The order of the levels of a potential that changes its power

In the continuum in three dimensions, H = −∇² + V(r) (ħ = 1, mass ½), with V(r) = 0.5r arctan(r). A level's label starts with its number of radial nodes plus one. In what order do the lowest levels come, and how short a proof does each step have?

Bounds are rounded outwards (lower ones down, upper ones up), and each staircase's heights away from the curve that it bounds, sometimes with an extra margin. Gaps between levels come from the printed numbers.

At a fixed energy ε, the reduced radial function obeys w″ = Qw, with Q = ℓ(ℓ + 1)/r² + (V − ε). By Sturm's theorem its zeros count the sector's levels below ε, and raising Q can only remove zeros. So a staircase above Q can prove that one level is below ε, and a staircase below Q that the next is above. The table lists consecutive levels from a validated integration, with the running number of states, not counting spin. It then gives the uncertified kinetic energy, the gap to the next level, between the middles of their intervals and relative to the lower one's kinetic energy, a separating ε, and the fewest steps found for the two staircases, with at most 60 each and round radii.

level | E between | states | ⟨T⟩ | gap | ε | steps
1s | 1.5600 and 1.5601 | 1 | 0.633 | 132% | 2 | 5 + 2
1p | 2.3957 and 2.3958 | 4 | 0.935 | 67% | 2.7 | 9 + 6
2s | 3.022 and 3.023 | 5 | 1.14 | 10% | 3.08 | 37 + 25
1d | 3.137 and 3.138 | 10 | 1.19 | 46% | 3.4 | 9 + 8
2p | 3.683 and 3.684 | 13 | 1.37 | 9.6% | 3.75 | 52 + 20
1f | 3.814 and 3.815 | 20 | 1.42 | 29% | 4 | 11 + 10
3s | 4.2317 and 4.2318 | 21 | 1.55 | 5.0% | – | none found
2d | 4.3097 and 4.3098 | 26 | 1.59 | 8.4% | 4.38 | 47 + 18
1g | 4.443 and 4.444 | 35 | 1.64 | – | – | –

Three of these pairs of staircases are written out below. On a step of height ±k², let a be k times its length. Then y = w′/w becomes k(y + k tanh a)/(k + y tanh a) for +k², and k(y − k tan a)/(k + y tan a) for −k². w starts at zero, and the last step adds a zero if it's entered with y < −k. A wall is an infinitely high step, which starts w at zero or ends the count. Each row gives the radius where a step ends, its height (proved in interval arithmetic), a, the new y and the zeros so far. The proof itself uses unrounded a and y.

For 1p < 2.7, Q = 2/r² − 2.7 + 0.5r arctan(r), and a staircase above Q must give at least one zero:
r | height | a | y | zeros
0.48 | wall | – | ∞ | 0
0.89 | 6.09 | 1.012 | 3.220 | 0
1.3 | 0.15 | 0.1588 | 1.421 | 0
2.45 | −0.91 | 1.097 | −0.1126 | 0
2.9 | −0.66 | 0.3656 | −0.4474 | 0
3.4 | −0.34 | 0.2915 | −0.8085 | 0
4.1 | 0.15 | 0.2711 | −1.578 | 0
6.2 | 1.73 | 2.762 | 1.436 | 1
∞ | wall | – | – | 1

For 2s > 2.7, Q = 0.5r arctan(r) − 2.7, and a staircase below Q must give at most one zero:
r | height | a | y | zeros
2.3 | −2.71 | 3.786 | 2.190 | 1
2.9 | −1.37 | 0.7023 | 0.4642 | 1
3.4 | −0.91 | 0.4770 | −0.02295 | 1
4 | −0.52 | 0.4327 | −0.3613 | 1
4.8 | −0.05 | 0.1789 | −0.5676 | 1
∞ | 0.57 | – | k ≈ 0.7550 | 1

For 1d < 3.4, Q = 6/r² − 3.4 + 0.5r arctan(r), and a staircase above Q must give at least one zero:
r | height | a | y | zeros
0.94 | wall | – | ∞ | 0
1.5 | 3.746 | 1.084 | 2.436 | 0
2 | 0.004 | 0.03162 | 1.099 | 0
3.2 | −0.785 | 1.063 | −0.1528 | 0
3.7 | −0.544 | 0.3688 | −0.4759 | 0
4.3 | −0.189 | 0.2608 | −0.8364 | 0
5.1 | 0.343 | 0.4685 | −1.544 | 0
7.3 | 1.95 | 3.072 | 1.521 | 1
∞ | wall | – | – | 1

For 2p > 3.4, Q = 2/r² − 3.4 + 0.5r arctan(r), and a staircase below Q must give at most one zero:
r | height | a | y | zeros
0.61 | 2.14 | 0.8924 | 2.053 | 0
0.98 | −0.94 | 0.3587 | 0.9418 | 0
3.2 | −1.83 | 3.003 | 1.252 | 1
3.7 | −1.18 | 0.5431 | 0.3514 | 1
4.2 | −0.84 | 0.4583 | −0.08468 | 1
4.8 | −0.48 | 0.4157 | −0.4128 | 1
5.5 | −0.04 | 0.1400 | −0.6218 | 1
∞ | 0.49 | – | k ≈ 0.7000 | 1

For 1f < 4, Q = 12/r² − 4 + 0.5r arctan(r), and a staircase above Q must give at least one zero:
r | height | a | y | zeros
1.25 | wall | – | ∞ | 0
1.8 | 4.241 | 1.133 | 2.536 | 0
2.25 | 0.662 | 0.3661 | 1.348 | 0
2.7 | −0.332 | 0.2593 | 0.7376 | 0
3.7 | −0.705 | 0.8396 | −0.1003 | 0
4.1 | −0.556 | 0.2983 | −0.3437 | 0
4.6 | −0.312 | 0.2793 | −0.6119 | 0
5.1 | −0.026 | 0.08062 | −0.9013 | 0
5.9 | 0.484 | 0.5566 | −1.592 | 0
8.1 | 2.048 | 3.148 | 1.533 | 1
∞ | wall | – | – | 1

For 3s > 4, Q = 0.5r arctan(r) − 4, and a staircase below Q must give at most two zeros:
r | height | a | y | zeros
1.9 | −4.01 | 3.805 | 2.563 | 1
2.4 | −2.97 | 0.8617 | 0.2030 | 1
3.8 | −2.59 | 2.253 | 2.585 | 2
4.3 | −1.51 | 0.6144 | 0.6916 | 2
4.7 | −1.12 | 0.4233 | 0.1659 | 2
5.1 | −0.81 | 0.3600 | −0.1616 | 2
5.5 | −0.49 | 0.2800 | −0.3887 | 2
6 | −0.18 | 0.2121 | −0.5981 | 2
6.7 | 0.21 | 0.3208 | −0.7661 | 2
∞ | 0.76 | – | k ≈ 0.8718 | 2